From DQ towards DQG, one inequality at a time: oxazole (C₃H₃NO) with C1–H1 at 1.8 Å, (8e, 8o)

The model geometry is planar Cs, with these bond lengths in Å: C1–C2 1.36; C1–N 1.37; C2–O 1.35; C3–O 1.34; C3–N 1.29; C1–H1 1.07; C2–H2 1.07; C3–H3 1.07. Angles: N–C1–C2 108°, O–C2–C1 108°, H1–C1–C2 130°, H2–C2–C1 134°, H3–C3–N 126°. From there C1–H1 is set to 1.8 Å, the pieces moving rigidly. H is the Coulomb Hamiltonian of 8 electrons in the 8 natural orbitals of a ¹A′ CASSCF/6-31G solution, with 14 inner orbitals (12 a′, 2 a″) kept full. This finite model is defined by its integrals in double precision, and its lower bounds say nothing about the continuum.

Orbitals (Cs labels; main atomic weights):
1 (a′): σ(C1–C2, C1–N); C1 2s 35%, N 2p 32%, C2 2p 14%
2 (a′): σ(C1–C2, C1–N); C1 2p 42%, C2 2p 24%, N 2p 20%
3 (a″): π(C1–C2); C1 2p 48%, C2 2p 45%
4 (a′): σ(C1–H1); H1 1s 47%, C1 2p 38%
5 (a′): σ*(C1–H1); H1 1s 52%, C1 2p 29%
6 (a″): π*(C1–C2); C1 2p 45%, C2 2p 44%
7 (a′): σ*(C1–C2); C1 2p 39%, C2 2s 22%, C2 2p 22%
8 (a′): σ*(C1–N); C1 2p 29%, N 2p 29%, C1 2s 23%

The determinant Φ with occupations |22220000⟩ lies at −244.3571 hartree. E is H's lowest singlet eigenvalue, in millihartree (mEh) from there, and −E will be called the correlation energy. Starting from the DQ lower bound, how much does each short violated inequality of type G buy?

Energy bounds are rounded outwards (lower ones down, upper ones up). The gaps and percentages that follow come from the printed numbers.

⟨H⟩ is linear in the one- and two-electron density matrices (the moments), so its minimum under conditions that every state obeys is a lower bound, here certified in interval arithmetic. The minimizing moments are called the optimum. With annihilators a, occupations n = a†a and their total N, ⟨B†B⟩ ≥ 0 for any linear combination B of monomials aa (D), a†a† (Q) or a†a (G). The moments are spin-invariant, and obey the sum rules ⟨X(N − 8)⟩ = ⟨XS_z⟩ = 0 for X = 1 or a†a.

Full CI (924 ¹A′ functions) gives a state Ψ with the leading weights |22220000⟩ 0.883, |22202000⟩ 0.060, |22020200⟩ 0.022, |21120110⟩ 0.0065, |22111100⟩ 0.0060, |02220002⟩ 0.0022 and occupations 1.984, 1.978, 1.932, 1.863, 0.138, 0.068, 0.020, 0.018. Ψ proves E ≤ −131.98 and is numerically exact, so a lower bound's gap to that is its own slack. DQ gives E ≥ −592.5, a gap of 349% of the correlation energy, and DQG gives E ≥ −150.63 (14%, in 0.4 s). Each step below finds a few monomials that expose a violation in the last optimum, imposes the condition on all their combinations (a small block of its matrix), and minimizes again. Progress is given as a share of the way from DQ to DQG. Moments are uncertified, and those of the DQ optimum include the occupations 1.819, 1.800, 1.754, 1.735, 0.272, 0.246, 0.196, 0.178.

Step 1. The optimum violates G on orbitals 2 [σ(C1–C2, C1–N)], 3 [π(C1–C2)], 6 [π*(C1–C2)] and 7 [σ*(C1–C2)]. Take B₁ = a†₆↑a₃↑, B₂ = a†₃↓a₆↓ and B₃ = a†₂↑a₇↑.
rounded mean of | Ψ | DQ
B₁†B₁ = n₃↑(1−n₆↑) = n₃↑ − n₃↑n₆↑ | 0.963 | 0.874
B₂†B₂ = (1−n₃↓)n₆↓ = n₆↓ − n₃↓n₆↓ | 0.031 | 0.120
B₃†B₃ = (1−n₂↑)n₇↑ = n₇↑ − n₂↑n₇↑ | 0.007 | 0.093
B₁†B₂ = a†₃↑a₆↑a†₃↓a₆↓ = a†₃↑a†₃↓a₆↓a₆↑ | −0.152 | −0.360
B₁†B₃ = a†₃↑a₆↑a†₂↑a₇↑ = −a†₂↑a†₃↑a₇↑a₆↑ | 0.030 | 0.324
B₂†B₃ = a†₆↓a₃↓a†₂↑a₇↑ = −a†₂↑a†₆↓a₇↑a₃↓ | −0.007 | 0.010
For B = B₁ + B₂ − B₃, the last column gives ⟨B†B⟩ = 0.874 + 0.120 + 0.093 − 2×0.360 − 2×0.324 − 2×0.010 = −0.301, against 0.651 in Ψ. Then E ≥ −571.5, up by 21.0, and 4.8% of the way.

Step 2. The optimum violates G on orbitals 3 [π(C1–C2)], 4 [σ(C1–H1)], 5 [σ*(C1–H1)] and 6 [π*(C1–C2)]. Take B₁ = a†₅↑a₄↑, B₂ = a†₅↓a₄↓ and B₃ = a†₃↑a₆↑.
rounded mean of | Ψ | after step 1
B₁†B₁ = n₄↑(1−n₅↑) = n₄↑ − n₄↑n₅↑ | 0.928 | 0.855
B₂†B₂ = n₄↓(1−n₅↓) = n₄↓ − n₄↓n₅↓ | 0.928 | 0.855
B₃†B₃ = (1−n₃↑)n₆↑ = n₆↑ − n₃↑n₆↑ | 0.031 | 0.115
B₁†B₂ = a†₄↑a₅↑a†₅↓a₄↓ = −a†₄↑a†₅↓a₅↑a₄↓ | 0.000 | 0.002
B₁†B₃ = a†₄↑a₅↑a†₃↑a₆↑ = −a†₃↑a†₄↑a₆↑a₅↑ | −0.001 | 0.305
B₂†B₃ = a†₄↓a₅↓a†₃↑a₆↑ = −a†₃↑a†₄↓a₆↑a₅↓ | 0.038 | 0.350
For B = B₁ + B₂ − 2B₃, the last column gives ⟨B†B⟩ = 0.855 + 0.855 + 4×0.115 + 2×0.002 − 4×0.305 − 4×0.350 = −0.446, against 1.832 in Ψ. Then E ≥ −563.0, up by 8.5, and 6.7% of the way.

Step 3. The optimum violates G on orbitals 2 [σ(C1–C2, C1–N)], 3 [π(C1–C2)], 4 [σ(C1–H1)], 5 [σ*(C1–H1)], 6 [π*(C1–C2)] and 7 [σ*(C1–C2)]. Take B₁ = a†₇↓a₂↓, B₂ = a†₄↓a₅↓ and B₃ = a†₃↑a₆↑.
rounded mean of | Ψ | after step 2
B₁†B₁ = n₂↓(1−n₇↓) = n₂↓ − n₂↓n₇↓ | 0.986 | 0.897
B₂†B₂ = (1−n₄↓)n₅↓ = n₅↓ − n₄↓n₅↓ | 0.066 | 0.163
B₃†B₃ = (1−n₃↑)n₆↑ = n₆↑ − n₃↑n₆↑ | 0.031 | 0.118
B₁†B₂ = a†₂↓a₇↓a†₄↓a₅↓ = −a†₂↓a†₄↓a₇↓a₅↓ | −0.007 | −0.280
B₁†B₃ = a†₂↓a₇↓a†₃↑a₆↑ = −a†₂↓a†₃↑a₇↓a₆↑ | 0.048 | 0.285
B₂†B₃ = a†₅↓a₄↓a†₃↑a₆↑ = −a†₃↑a†₅↓a₆↑a₄↓ | −0.001 | 0.076
For B = B₁ + 2B₂ − 2B₃, the last column gives ⟨B†B⟩ = 0.897 + 4×0.163 + 4×0.118 − 4×0.280 − 4×0.285 − 8×0.076 = −0.847, against 1.162 in Ψ. Then E ≥ −554.8, up by 8.2, and 8.5% of the way.

Step 4. The optimum violates G on orbitals 1 [σ(C1–C2, C1–N)], 3 [π(C1–C2)], 4 [σ(C1–H1)], 5 [σ*(C1–H1)], 6 [π*(C1–C2)] and 8 [σ*(C1–N)]. Take B₁ = a†₆↑a₃↑, B₂ = a†₄↓a₅↓ and B₃ = a†₁↑a₈↑.
rounded mean of | Ψ | after step 3
B₁†B₁ = n₃↑(1−n₆↑) = n₃↑ − n₃↑n₆↑ | 0.963 | 0.865
B₂†B₂ = (1−n₄↓)n₅↓ = n₅↓ − n₄↓n₅↓ | 0.066 | 0.162
B₃†B₃ = (1−n₁↑)n₈↑ = n₈↑ − n₁↑n₈↑ | 0.005 | 0.085
B₁†B₂ = a†₃↑a₆↑a†₄↓a₅↓ = −a†₃↑a†₄↓a₆↑a₅↓ | 0.038 | 0.275
B₁†B₃ = a†₃↑a₆↑a†₁↑a₈↑ = −a†₁↑a†₃↑a₈↑a₆↑ | −0.008 | −0.263
B₂†B₃ = a†₅↓a₄↓a†₁↑a₈↑ = −a†₁↑a†₅↓a₈↑a₄↓ | −0.003 | 0.033
For B = B₁ − B₂ + 2B₃, the last column gives ⟨B†B⟩ = 0.865 + 0.162 + 4×0.085 − 2×0.275 − 4×0.263 − 4×0.033 = −0.367, against 0.953 in Ψ. Then E ≥ −549.3, up by 5.5, and 9.8% of the way.

Step 5. The optimum violates G on orbitals 3 [π(C1–C2)], 4 [σ(C1–H1)], 5 [σ*(C1–H1)] and 6 [π*(C1–C2)]. Take B₁ = a†₅↓a₄↓, B₂ = a†₄↑a₅↑ and B₃ = a†₃↑a₆↑.
rounded mean of | Ψ | after step 4
B₁†B₁ = n₄↓(1−n₅↓) = n₄↓ − n₄↓n₅↓ | 0.928 | 0.839
B₂†B₂ = (1−n₄↑)n₅↑ = n₅↑ − n₄↑n₅↑ | 0.066 | 0.160
B₃†B₃ = (1−n₃↑)n₆↑ = n₆↑ − n₃↑n₆↑ | 0.031 | 0.122
B₁†B₂ = a†₄↓a₅↓a†₄↑a₅↑ = a†₄↑a†₄↓a₅↓a₅↑ | −0.242 | −0.253
B₁†B₃ = a†₄↓a₅↓a†₃↑a₆↑ = −a†₃↑a†₄↓a₆↑a₅↓ | 0.038 | 0.248
B₂†B₃ = a†₅↑a₄↑a†₃↑a₆↑ = −a†₃↑a†₅↑a₆↑a₄↑ | −0.017 | 0.065
For B = B₁ + 2B₂ − 2B₃, the last column gives ⟨B†B⟩ = 0.839 + 4×0.160 + 4×0.122 − 4×0.253 − 4×0.248 − 8×0.065 = −0.557, against 0.332 in Ψ. Then E ≥ −546.4, up by 2.9, and 10% of the way.

Step 6. The optimum violates G on orbitals 1, 2 [σ(C1–C2, C1–N)], 4 [σ(C1–H1)], 5 [σ*(C1–H1)], 7 [σ*(C1–C2)] and 8 [σ*(C1–N)]. Take B₁ = a†₅↓a₄↓, B₂ = a†₂↑a₇↑ and B₃ = a†₁↑a₈↑.
rounded mean of | Ψ | after step 5
B₁†B₁ = n₄↓(1−n₅↓) = n₄↓ − n₄↓n₅↓ | 0.928 | 0.842
B₂†B₂ = (1−n₂↑)n₇↑ = n₇↑ − n₂↑n₇↑ | 0.007 | 0.092
B₃†B₃ = (1−n₁↑)n₈↑ = n₈↑ − n₁↑n₈↑ | 0.005 | 0.087
B₁†B₂ = a†₄↓a₅↓a†₂↑a₇↑ = −a†₂↑a†₄↓a₇↑a₅↓ | −0.019 | −0.270
B₁†B₃ = a†₄↓a₅↓a†₁↑a₈↑ = −a†₁↑a†₄↓a₈↑a₅↓ | 0.014 | 0.282
B₂†B₃ = a†₇↑a₂↑a†₁↑a₈↑ = −a†₁↑a†₇↑a₈↑a₂↑ | −0.004 | 0.002
For B = B₁ + 2B₂ − 2B₃, the last column gives ⟨B†B⟩ = 0.842 + 4×0.092 + 4×0.087 − 4×0.270 − 4×0.282 − 8×0.002 = −0.666, against 0.876 in Ψ. Then E ≥ −538.6, up by 7.8, and 12% of the way.

Step 7. The optimum violates G on orbitals 2 [σ(C1–C2, C1–N)], 3 [π(C1–C2)], 4 [σ(C1–H1)], 5 [σ*(C1–H1)], 6 [π*(C1–C2)] and 7 [σ*(C1–C2)]. Take B₁ = a†₆↓a₃↓, B₂ = a†₄↓a₅↓ and B₃ = a†₂↑a₇↑.
rounded mean of | Ψ | after step 6
B₁†B₁ = n₃↓(1−n₆↓) = n₃↓ − n₃↓n₆↓ | 0.963 | 0.873
B₂†B₂ = (1−n₄↓)n₅↓ = n₅↓ − n₄↓n₅↓ | 0.066 | 0.160
B₃†B₃ = (1−n₂↑)n₇↑ = n₇↑ − n₂↑n₇↑ | 0.007 | 0.095
B₁†B₂ = a†₃↓a₆↓a†₄↓a₅↓ = −a†₃↓a†₄↓a₆↓a₅↓ | −0.001 | 0.240
B₁†B₃ = a†₃↓a₆↓a†₂↑a₇↑ = −a†₂↑a†₃↓a₇↑a₆↓ | 0.048 | 0.239
B₂†B₃ = a†₅↓a₄↓a†₂↑a₇↑ = −a†₂↑a†₅↓a₇↑a₄↓ | 0.003 | −0.075
For B = B₁ − 2B₂ − 2B₃, the last column gives ⟨B†B⟩ = 0.873 + 4×0.160 + 4×0.095 − 4×0.240 − 4×0.239 − 8×0.075 = −0.623, against 1.091 in Ψ. Then E ≥ −534.2, up by 4.4, and 13% of the way.

Step 8. The optimum violates G on orbitals 1, 2 [σ(C1–C2, C1–N)] and 4 [σ(C1–H1)]. Take B₁ = a†₂↑a₄↑ and B₂ = a†₂↑a₁↑.
rounded mean of | Ψ | after step 7
B₁†B₁ = (1−n₂↑)n₄↑ = n₄↑ − n₂↑n₄↑ | 0.010 | 0.028
B₂†B₂ = n₁↑(1−n₂↑) = n₁↑ − n₁↑n₂↑ | 0.011 | 0.000
B₁†B₂ = (1 − n₂↑)a†₄↑a₁↑ | 0.000 | 0.043
In the last column B₂ has a mean square of about zero, which by Cauchy–Schwarz leaves no room for such a cross term. For B = B₁ − B₂, ⟨B†B⟩ = 0.028 + 0.000 − 2×0.043 = −0.058, against 0.021 in Ψ. Then E ≥ −532.9, up by 1.3, and 13% of the way.

Step 9. The optimum violates G on orbitals 1 [σ(C1–C2, C1–N)], 3 [π(C1–C2)], 4 [σ(C1–H1)], 5 [σ*(C1–H1)], 6 [π*(C1–C2)] and 8 [σ*(C1–N)]. Take B₁ = a†₅↑a₄↑, B₂ = a†₃↓a₆↓ and B₃ = a†₁↑a₈↑.
rounded mean of | Ψ | after step 8
B₁†B₁ = n₄↑(1−n₅↑) = n₄↑ − n₄↑n₅↑ | 0.928 | 0.836
B₂†B₂ = (1−n₃↓)n₆↓ = n₆↓ − n₃↓n₆↓ | 0.031 | 0.119
B₃†B₃ = (1−n₁↑)n₈↑ = n₈↑ − n₁↑n₈↑ | 0.005 | 0.084
B₁†B₂ = a†₄↑a₅↑a†₃↓a₆↓ = −a†₃↓a†₄↑a₆↓a₅↑ | 0.038 | 0.230
B₁†B₃ = a†₄↑a₅↑a†₁↑a₈↑ = −a†₁↑a†₄↑a₈↑a₅↑ | 0.008 | 0.216
B₂†B₃ = a†₆↓a₃↓a†₁↑a₈↑ = −a†₁↑a†₆↓a₈↑a₃↓ | 0.003 | −0.023
For B = B₁ − 2B₂ − 2B₃, the last column gives ⟨B†B⟩ = 0.836 + 4×0.119 + 4×0.084 − 4×0.230 − 4×0.216 − 8×0.023 = −0.320, against 0.912 in Ψ. Then E ≥ −531.1, up by 1.8, and 14% of the way.

Step 10. The optimum violates G on orbitals 5 [σ*(C1–H1)], 7 [σ*(C1–C2)] and 8 [σ*(C1–N)]. Take B₁ = a†₇↑a₈↓ and B₂ = a†₅↑a₈↓.
rounded mean of | Ψ | after step 9
B₁†B₁ = (1−n₇↑)n₈↓ = n₈↓ − n₇↑n₈↓ | 0.008 | 0.015
B₂†B₂ = (1−n₅↑)n₈↓ = n₈↓ − n₅↑n₈↓ | 0.008 | 0.000
B₁†B₂ = −n₈↓a†₅↑a₇↑ | 0.000 | 0.027
In the last column B₂ has a mean square of about zero, which by Cauchy–Schwarz leaves no room for such a cross term. For B = B₁ − B₂, ⟨B†B⟩ = 0.015 + 0.000 − 2×0.027 = −0.039, against 0.016 in Ψ. Then E ≥ −530.8, up by 0.3, and 14% of the way.

Some later steps, taken in the same way:
step | type | the block's lowest eigenvalue | E ≥ | of the way | gap over −E
15 | G | −0.031 | −525.6 | 15% | 298%
20 | G | −0.029 | −521.5 | 16% | 295%
30 | G | −0.012 | −517.0 | 17% | 292%
40 | G | −0.0069 | −515.5 | 17% | 291%

At step 10, withdrawing the block of step 1, 2, 3, 4, 5, 6, 7, 8, 9 or 10 would cost 30.4, 0.6, 10.9, 8.5, 3.9, 7.1, 4.7, 1.8, 1.8 or 0.3 mEh. After step 40, the whole matrix still has an eigenvalue of −1.3 in G.